Quantum bond vibrations in a C₂₂H₁₆ skeleton with one six-membered ring, two seven-membered rings and one eight-membered ring

In a Su–Schrieffer–Heeger model without Coulomb terms, 22 π electrons in all, each of spin ½, move on 22 carbon atoms, bonded along 1–2–3–4–5–6–7–8–9–10–11–12–13–1, 4–10, 7–18–19–20–21–22–17–18, 8–14–15–16–17. The one-electron matrix h has −t on each of the 25 bonds, and each t is the coordinate of its own untruncated oscillator, with the potential (t − 1)²/κ and the quantum ω. In units of an unstrained bond's hopping, κ = 0.6 and ω = 0.05. Enclose the ground energy E, counted from the free oscillators' zero-point energy.

Bounds are rounded outwards (lower ones down, upper ones up), and both terms of a bond's energy are rounded so as to lower it. The tables' gaps come from the printed numbers.

At t = 1, det(x + h) = (x − 1)(x + 1)(x²⁰ − 24x¹⁸ + 242x¹⁶ − 1337x¹⁴ − 4x¹³ + 4422x¹² + 52x¹¹ − 8965x¹⁰ − 256x⁹ + 10914x⁸ + 600x⁷ − 7415x⁶ − 674x⁵ + 2363x⁴ + 302x³ − 219x² − 20x + 4). The occupied Hückel levels are −2.441, −2.195, −1.851, −1.664, −1.530, −1.500, −1.259, −1.000, −0.901, −0.309, −0.107, which before rounding give −29.516. A Lewis structure that doubles 1–13, 2–3, 4–5, 6–7, 8–14, 9–10, 11–12, 15–16, 17–22, 18–19, 20–21, at t = 1.6, gives E ≤ −11·2.6 = −28.6.

At any geometry the electrons' energy is at least −tr|X|, with X = h − μ, and tr|X| ≤ tr(A + XA⁻¹X)/2 for every matrix A > 0. That is quadratic in the t's, so H lies above a set of softened harmonic oscillators. For μ = 0 and a diagonal A, each atom adds −A/2. A bond gains −ct², with c the mean of 1/A on its two atoms, and its ground energy is −c/(1 − κc) + (ω/2)(√(1 − κc) − 1).
A = 2.1, as in McClelland's bound, gives E ≥ −22·1.05 − 25(0.6667 + 0.0039) = −39.865. Better, take A = 2 on the 16 atoms with two bonds and 2.4 on the six atoms with three bonds:
eleven bonds of type 2–2: c = 1/2, 1 − κc = 7/10, energy −0.7143 − 0.0041
ten bonds of type 2–3: c = 11/24, 1 − κc = 29/40, energy −0.6322 − 0.0038
four bonds of type 3–3: c = 5/12, 1 − κc = 3/4, energy −0.5556 − 0.0034
So E ≥ −(16·2 + 6·2.4)/2 − 11·0.7184 − 10·0.636 − 4·0.559 = −39.6984.

From above, relaxing the bonds to t = 1 + κp, with p the bond order, moves the levels to −3.25, −2.94, −2.53, −2.29, −2.11, −2.02, −1.72, −1.37, −1.25, −0.51, −0.20, at an elastic cost of 5.458. From the unrounded levels, that determinant gives E ≤ −34.903, and mixing in states with one phonon and one electron–hole pair gives E ≤ −34.944 (40 ms). The unrounded levels' HOMO–LUMO gap goes from 0.318 to 0.574. The tables give upper minus lower bound relative to the upper bound's gain over Hückel, here 5.428. The choice A = |X|, with μ at the Fermi level, makes the inequality exact at one geometry. At the relaxed one its diagonal is 1.75, 1.76, 1.72, 2.02, 1.73, 1.74, 2.00, 2.07, 1.67, 2.05, 1.70, 1.78, 1.74, 1.66, 1.82, 1.68, 2.11, 2.07, 1.81, 1.83, 1.85, 1.79. The first two rows are worked above, and each later bound is a separate certificate with a full matrix A.
A | E ≥ | gap
a number | −39.865 | 91%
by number of bonds | −39.6984 | 88%
|X| with every t ≈ 1.35 | no bound: the oscillators are unstable | undefined
|X| at the relaxed geometry | −35.118 | 3.2%
optimized (60 ms) | −35.110 | 3.1%

At the relaxed geometry the comparison potential touches the true one and is convex, so for classical nuclei that geometry is the global minimum (to 10⁻⁶ in energy). The optimized A leaves frequencies of 0.39 to 0.86 times ω. Against the determinant it loses 0.207, 3.4% of that in the potential's minimum and 96.6% in zero-point energy, while the phonon admixture gains 0.041. Uncertified:
bonds | Hückel p | relaxed t | mean t in the lower bound
1–2 | 0.60 | 1.31 | 1.32
1–13 | 0.66 | 1.45 | 1.43
2–3 | 0.67 | 1.45 | 1.44
3–4 | 0.56 | 1.29 | 1.30
4–5, 6–7 | 0.63 | 1.42 | 1.40
4–10 | 0.36 | 1.19 | 1.20
5–6 | 0.62 | 1.33 | 1.35
7–8 | 0.46 | 1.25 | 1.26
7–18 | 0.44 | 1.23 | 1.24
8–9 | 0.51 | 1.27 | 1.29
8–14 | 0.62 | 1.41 | 1.39
9–10 | 0.68 | 1.45 | 1.43
10–11 | 0.53 | 1.27 | 1.28
11–12 | 0.68 | 1.46 | 1.45
12–13 | 0.59 | 1.30 | 1.31
14–15 | 0.60 | 1.32 | 1.33
15–16 | 0.71 | 1.46 | 1.45
16–17 | 0.50 | 1.26 | 1.27
17–18 | 0.52 | 1.33 | 1.32
17–22 | 0.59 | 1.36 | 1.36
18–19 | 0.61 | 1.37 | 1.37
19–20 | 0.68 | 1.41 | 1.41
20–21 | 0.63 | 1.38 | 1.38
21–22 | 0.69 | 1.41 | 1.41

one change | range of relaxed t | E ≥, relaxed A | E ≥, optimized A | E ≤ | gap
ω = 0.03 | as above | −35.032 | −35.029 | −34.928 | 1.9%
ω = 0.3 | as above | −36.188 | −36.003 | −35.114 | 16%
ω = 0.5 | as above | −37.044 | −36.633 | −35.221 | 25%
ω = 1 | as above | −39.184 | −38.048 | −35.430 | 44%
κ = 0.1 | 1.03 to 1.07 | −30.449 | −30.449 | −30.416 | 3.7%
κ = 0.2 | 1.07 to 1.15 | −31.381 | −31.380 | −31.317 | 3.5%
κ = 0.3 | 1.10 to 1.22 | −32.314 | −32.311 | −32.220 | 3.4%
κ = 1.2 | 1.36 to 2.03 | unstable | −40.802 | −40.537 | 2.4%
κ = 1.5 | 1.43 to 2.34 | unstable | −43.727 | −43.418 | 2.2%